The monomer–dimer gas on the hyperkagome lattice

The infinite hyperkagome lattice has sites A to F in each cell (r₁,r₂,r₃). The bonds are A–B(1,0,0), A–C, A–D, A–F(0,0,−1), B–C, B–E, B–F(−1,0,−1), C–D, C–E, D–E(0,−1,0), D–F, E–F(0,1,0) and their translates, where a bare letter means cell 0. Dimers cover bonds, no two sharing a site, with activity z = 1. Bound the pressure p = lim (ln Z)/N per site.

Bounds are rounded outwards (lower ones down, upper ones up). Gaps and percentages come from the printed numbers.

By Heilmann–Lieb the matching polynomial's roots are real, with squares x ≤ 4(4 − 1) = 12. So p is the mean of g(x) = ½ ln(1 + x), whose derivatives alternate in sign. By Godsil, ⟨xᵏ⟩ counts closed walks of length 2k on the tree of self-avoiding paths.

From any site, the paths of 1, 2, … steps number 4, 12, 32, 88, 240, and the closed walks of 2, 4, … steps 4, 4² + 4×3 = 28, 4³ + 2×4×12 + 4×3² + 32 = 228, then 1996 and 18244.
With four rings of 3 bonds per cell, the mean first departs from that on the tree of all non-reversing paths at k = 3: 232 − 6×4/6 = 228.

For k = 0, 1, …, the moments mₖ = ⟨xᵏ⟩ begin 1, 4, 28, 228, 1996, 18244, 171644, 1648868. The means of (12 − x)xᵏ begin 8, 20, 108, 740, 5708, 47284.

A Gauss, Radau or Lobatto rule replaces the spectrum by a few weighted nodes with the same moments up to order K, fixing none, one or both ends of x's range as nodes. The others are the roots of a polynomial that is orthogonal under the weight which vanishes at those ends. The rule integrates a Hermite interpolant of g, whose remainder has one sign, so rules with a node at 0 give lower bounds and the others upper bounds.
K = 1: Lobatto gives (2/3) g(0) + (1/3) g(12), so p ≥ 0.427.
   Gauss gives g(4), so p ≤ 0.805.
K = 2: Radau gives (3/7) g(0) + (4/7) g(7), so p ≥ 0.594.
   Radau gives (16/19) g(5/2) + (3/19) g(12) ≈ 0.5275 + 0.2025, so p ≤ 0.730.
K = 3: Lobatto gives (29/81) g(0) + (500/891) g(27/5) + (8/99) g(12) ≈ 0 + 0.5208 + 0.1036, so p ≥ 0.624.
   Gauss, from the roots of 3x² − 29x + 32, gives 0.616945 g((29 − √457)/6) + 0.38305 g((29 + √457)/6) ≈ 0.25293 + 0.42908, so p ≤ 0.683.
K = 4: Radau, from the roots of 2x² − 25x + 61, gives (17/61) g(0) + 0.4475 g((25 − √137)/4) + 0.2738 g((25 + √137)/4) ≈ 0 + 0.3276 + 0.3176, so p ≥ 0.645.
   Radau, from the roots of 29x² − 235x + 196, gives 0.5424 g(0.9440) + 0.41374 g(7.1594) + (17/388) g(12) ≈ 0.1803 + 0.4343 + 0.0562, so p ≤ 0.671.
K = 5: Lobatto, from the roots of 49x² − 535x + 1076, gives (200/807) g(0) + 0.4112 g(2.659) + 0.31685 g(8.2598) + (31/1284) g(12) ≈ 0 + 0.2667 + 0.3526 + 0.0310, so p ≥ 0.650.
   Gauss, from the roots of 17x³ − 259x² + 968x − 496, gives 0.44370 g(0.60707) + 0.3507 g(4.983) + 0.20562 g(9.6455) ≈ 0.1052 + 0.3137 + 0.2432, so p ≤ 0.663.
K = 6: Radau, from the roots of 31x³ − 559x² + 2849x − 3549, gives (737/3549) g(0) + 0.348733 g(1.8457) + 0.284542 g(6.2296) + 0.159061 g(9.957) ≈ 0 + 0.18235 + 0.28144 + 0.19039, so p ≥ 0.6541.
   Radau, from the roots of 800x³ − 10931x² + 35365x − 14844, gives 0.4039 g(0.4918) + 0.3329 g(4.210) + 0.2497 g(8.962) + 0.01353 g(12) ≈ 0.0808 + 0.2747 + 0.2870 + 0.0174, so p ≤ 0.6599.

Gaps are relative to the last row's midpoint, p ≈ 0.657, and some odd K are skipped.
K | p ≥ | p ≤ | gap/p
6 | 0.6541 | 0.6599 | 0.88%
7 | 0.6552 | 0.6580 | 0.43%
8 | 0.6561 | 0.6575 | 0.21%
10 | 0.65656 | 0.65691 | 0.053%
12 | 0.656683 | 0.656772 | 0.014%
14 | 0.656713 | 0.656737 | 0.0037%
16 | 0.6567209 | 0.6567273 | 0.00097%
These rules and 16 exact moments took 1 s. The Mayer series begins 2 − 7 + 38 − 499/2 ≈ −216.5, with growing terms. Over a range of z, K = 8 gives:
z | p ≥ | p ≤
1/4 | 0.299179 | 0.299189
1/2 | 0.45786 | 0.45802
1 | 0.6561 | 0.6575
2 | 0.8871 | 0.8937
4 | 1.142 | 1.163
10 | 1.501 | 1.559

The covered share of the sites is ρ = ⟨zx/(1 + zx)⟩. Its derivatives in x alternate too, and the rules without the top node are Padé approximants. These are the first few.
ρ ≤ 4z/(1 + 4z) = 0.8000
ρ ≥ 4z/(1 + 7z) = 0.5000
ρ ≤ (12z + 32z²)/(3 + 29z + 32z²) = 0.6875
ρ ≥ (8z + 44z²)/(2 + 25z + 61z²) ≥ 0.5909
ρ ≤ (68z + 560z² + 496z³)/(17 + 259z + 968z² + 496z³) ≤ 0.6460
K = 16 gives 0.626638 ≤ ρ ≤ 0.626701. The Bethe approximation, which ignores rings, gives p ≈ 0.6614, and that lies 0.71% of p above the upper bound. As z → ∞, the upper rule for ½⟨ln x⟩ puts the entropy of close-packed dimers at most 0.2967 per site, where the Brègman–Kahn–Lovász bound ln(4!)/8 is 0.3973.